Quantum free energy of a well with a radial sextic term at T = 1/2

With ħ and Boltzmann's constant 1, H = (p_x² + p_y²)/2 + V on the whole plane, and V = −2x² − y² + (1/4)(x² + y²)³. Bound F = −T ln Z, where Z = tr e^(−H/T).

Bounds are rounded outwards (lower ones down, upper ones up), and the gaps between them come from the printed numbers, unless stated otherwise.

Expanded, V = (1/4)x⁶ + (3/4)x⁴y² + (3/4)x²y⁴ + (1/4)y⁶ − 2x² − y².

Take a Gaussian state centred at 0 with covariances [4/9, 0; 0, 1/3] in position and [3/4, 0; 0, 7/8] in momentum. By Wick, ⟨x⁶⟩ = 320/243, ⟨x⁴y²⟩ = 16/81, ⟨x²y⁴⟩ = 4/27, ⟨y⁶⟩ = 5/9, ⟨x²⟩ = 4/9 and ⟨y²⟩ = 1/3, so ⟨H⟩ = 13/16 + 80/243 + 4/27 + 1/9 + 5/36 − 8/9 − 1/3 = 1235/3888. The covariances' product has eigenvalues (n + ½)² = 7/24, 1/3, and those Bose occupations give the entropy S = Σ[(n + 1)ln(n + 1) − n ln n] ≈ 0.4480. Any state has ⟨H⟩ − TS ≥ F (Gibbs–Bogoliubov), so F ≤ 0.0937.

Oscillator states |n,m⟩ of frequencies 7/5 and 8/5 have ⟨H⟩ ≈ 0.22777n³ + 0.35874n²m + 0.31390nm² + 0.15259m³ + 0.52102n² + 0.67263nm + 0.38583m² + 0.063284n + 0.81649m + 0.17664, whose lowest values are 0.177, 0.989, 1.532, 3.689, 4.209, 4.574. By Peierls's inequality their Boltzmann factors sum to at most Z, so all those with n, m ≤ 17 together give F ≤ 0.0592.

From below, V = (10/49)x² + (59/49)y² − 864/343 + P with P = ((1/4)x² + (1/4)y² + 6/7)(x² + y² − 12/7)² ≥ 0. Dropping P lowers every level, and leaves a harmonic well with floor −864/343 and ω² = 20/49, 118/49. The floor plus Σ T ln(2 sinh(ω/2T)), about −2.5190 + 0.1561 + 0.7530, gives F ≥ −1.6099.

Golden–Thompson, tr e^(A+B) ≤ tr e^A e^B, puts F above its classical value: Z ≤ (T/2π) ∫e^(−V/T). The first factor is 0.07958, and interval arithmetic puts the integral at most 105.65, so F ≥ −1.0646.

Jensen's inequality for paths about their centroid (Feynman–Hibbs) smears V with variance 1/(12T) = 1/6 into (1/4)x⁶ + (3/4)x⁴y² + (3/4)x²y⁴ + (1/4)y⁶ + (3/4)x⁴ + (3/2)x²y² + (3/4)y⁴ − (3/2)x² − (1/2)y² − 4/9. The same formula then bounds Z from below, with an integral of at least 15.024, so F ≤ −0.0893.

Another split, picked for its gap in a larger basis, is V = (235/64)x² + (299/64)y² − 1331/128 + P with P = ((1/4)x² + (1/4)y² + 11/8)(x² + y² − 11/4)². Now keep P, and let Π project on the harmonic well's states of few quanta. The levels of ΠHΠ bound F from above. Replacing P by the smaller PΠ(ΠPΠ)⁻¹ΠP (Bazley–Fox) bounds it from below, and changes only finitely many harmonic levels, so the rest sum exactly. Gaps are relative to the estimated mean energy above V's minimum, Δ ≈ 2.25.
quanta | states | F ≥ | F ≤ | gap/Δ | time
1 | 3 | −2.666 | 0.860 | 157% | <0.01 s
2 | 6 | −0.946 | 0.013 | 43% | <0.01 s
4 | 15 | −0.334 | −0.271 | 2.8% | <0.01 s
6 | 28 | −0.323 | −0.289 | 1.5% | 0.01 s
8 | 45 | −0.3137 | −0.3092 | 0.20% | 0.01 s
12 | 91 | −0.31238 | −0.31192 | 0.020% | 0.04 s
16 | 153 | −0.312239 | −0.312188 | 0.0023% | 0.09 s
22 | 276 | −0.3122267 | −0.3122247 | 8.9×10⁻⁵% | 0.3 s
With 28 states the first levels lie in [−0.17, −0.14], [0.46, 0.56], [1.13, 1.20], [2.15, 2.26], [2.26, 2.35], [3.35, 3.46]. With the first split, 45 states would leave an unrounded gap of 21% of Δ. That split's harmonic bound beats the first row's lower bound.

These are the bounds on F over a range of temperatures, with each simple method's parameters chosen anew.
T | harmonic: F ≥ | classical: F ≥ | 276 states | Gaussian: F ≤ | Peierls: F ≤ | Hibbs: F ≤
1 | −2.314 | −1.379 | [−0.873, −0.872] | −0.306 | −0.444 | −0.794
1/2 | −1.610 | −1.065 | [−0.313, −0.312] | 0.094 | 0.060 | −0.089
1/4 | −1.423 | −1.248 | [−0.177, −0.176] | 0.151 | 0.151 | 0.313
1/8 | −1.380 | −1.533 | [−0.159, −0.158] | 0.153 | 0.153 | 2.398